A particle in a polyomino of 14 squares with two partitions

· · · A ·
B C D E F
G H I J ·
K L M N ·

A to N are unit squares. Walls of zero thickness stand between D and I and between G and K. Bound the lowest eigenvalue λ of the continuum −∇² in the lettered region, with ψ = 0 on its walls. Then bound the probabilities of some well-occupied squares.

Bounds, including those on probabilities, are rounded outwards (lower ones down, upper ones up). Gaps and the probabilities' ranges come from the printed bounds.

Enlarging the region lowers λ, so the enclosing 5×4 box gives λ ≥ π²(1/25 + 1/16) ≥ 1.011. Rounding it into a disc of the same area 14 also lowers it (Faber–Krahn), so λ ≥ 2.4048²π/14 ≥ 1.297. Along a wall-to-wall chord of length ℓ, the kinetic energy is at least π²/ℓ² per unit probability. Summed over the axis-parallel chords through a point, 1/ℓ² is 1/25 + 1/16 = 41/400 in E; 1/16 + 1/16 = 1/8 in J and N; 1/25 + 1/9 = 34/225 in C; 1/16 + 1/9 = 25/144 in H and L; 1/25 + 1/4 = 29/100 in B; 1/16 + 1/4 = 5/16 in G, I and M; and no less in A, D, F and K. So λ ≥ 41π²/400 ≥ 1.011.

The inscribed 3×2 rectangle HIJLMN gives λ ≤ 13π²/36 ≤ 3.565. A better trial state mixes the normalized ground states of two rectangles, each extended by zero: u₁ on HIJLMN (3×2, level 3.565) and u₂ on BCGH (2×2, level 4.935). Where they overlap, (∫uᵢuⱼ, ∫∇uᵢ·∇uⱼ) is (0.0593, −0.353) for u₁u₂. These are rounded to the safe side, and ψ = 10u₁ + 3u₂ has ∫ψ² ≥ 112.558 and ∫|∇ψ|² ≤ 379.735, so λ ≤ 3.374.

Hersch's method gives each shared edge its own number p, and adds p∫ψ² over that edge to the energy on one side and −p∫ψ² on the other, which changes nothing in total. Each square then separates into intervals with these Robin coefficients at their ends (∞ at walls), and λ is at least the lowest square's level. The table gives each interval's two coefficients and its ground state, with rounded constants and coordinates measured within the square, and adds up the exact levels, each rounded down.

square | x ends: ground state | y ends: ground state | level ≥
A | (∞, ∞): sin(πx) | (−2.7, ∞): sinh(2.67(1−y)) | 9.869 − 7.153 = 2.716
B | (∞, −0.6): sin(1.05x) | (−0.4, ∞): sin(1.26(1−y)) | 1.108 + 1.598 = 2.706
C | (0.6, 2.5): sin(1.44(1−x) + 0.52) | (−0.8, ∞): sin(0.759(1−y)) | 2.079 + 0.576 = 2.655
D | (−2.5, −2): cosh(2.67(1−x) − 0.97) | (∞, ∞): sin(πy) | −7.139 + 9.869 = 2.730
E | (2, 2.7): cos(1.81x − 0.83) | (−1, 2.7): sinh(0.805(1−y) + 0.31) | 3.289 − 0.648 = 2.641
F | (−2.7, ∞): sinh(2.67(1−x)) | (∞, ∞): sin(πy) | −7.153 + 9.869 = 2.716
G | (∞, −1.2): sinh(0.790x) | (∞, 0.4): sin(1.79y) | −0.625 + 3.206 = 2.581
H | (1.2, 0.5): cos(1.19x − 0.79) | (0.5, 0.8): cos(1.08y − 0.44) | 1.412 + 1.155 = 2.567
I | (−0.5, 0.3): cosh(0.612(1−x) + 0.54) | (0.3, ∞): sin(1.74(1−y)) | −0.375 + 3.032 = 2.657
J | (−0.3, ∞): sin(1.35(1−x)) | (0.1, 1): cos(0.929y − 0.11) | 1.829 + 0.863 = 2.692
K | (∞, −2.7): sinh(2.67x) | (∞, ∞): sin(πy) | −7.153 + 9.869 = 2.716
L | (2.7, −0.1): sin(1.09x + 0.39) | (∞, −0.5): sin(1.17y) | 1.198 + 1.358 = 2.556
M | (0.1, 0.9): cos(0.898x − 0.11) | (∞, −0.3): sin(1.35y) | 0.805 + 1.829 = 2.634
N | (−0.9, ∞): sin(0.542(1−x)) | (∞, −0.1): sin(1.50y) | 0.294 + 2.263 = 2.557

Hence λ ≥ 2.556, set by L. Subdividing tightens this. Each row below uses the optimal p on its grid for the lower bound, and Rayleigh–Ritz with piecewise biquadratic functions for the upper one. Graded parts grow as 1:3:5:… from both ends.

parts per side | numbers p | functions | lower | upper | gap/upper | time
1 | 17 | 34 | 2.614 | 3.092 | 15% | 8 ms
2 equal | 90 | 180 | 2.742 | 3.028 | 9.4% | 20 ms
4 equal | 404 | 808 | 2.843 | 2.996 | 5.1% | 50 ms
8 equal | 1704 | 3408 | 2.901 | 2.981 | 2.7% | 0.2 s
8 graded | 1704 | 3408 | 2.933 | 2.969 | 1.2% | 0.2 s
16 graded | 6992 | 13984 | 2.954 | 2.966 | 0.40% | 1.0 s

The certificate's 2.556 closes 75% of the gap between Faber–Krahn's 1.297 and the upper bound 2.966.

Add a potential ±v where the ground state has probability P. As a trial state it gives λ(±v) ≤ λ ± vP, so with λ ≤ 2.966, Hersch's lower bounds on λ(+v) and λ(−v) confine P.

place | v | λ(+v) ≥ | λ(−v) ≥ | proved range of P | best trial state
H | 0.5 | 3.069 | 2.809 | 20.6% to 31.4% | 25.8%
I | 1 | 3.137 | 2.714 | 17.1% to 25.2% | 21.2%
M | 1 | 3.103 | 2.748 | 13.7% to 21.8% | 17.9%
L | 1 | 3.052 | 2.817 | 8.6% to 14.9% | 11.6%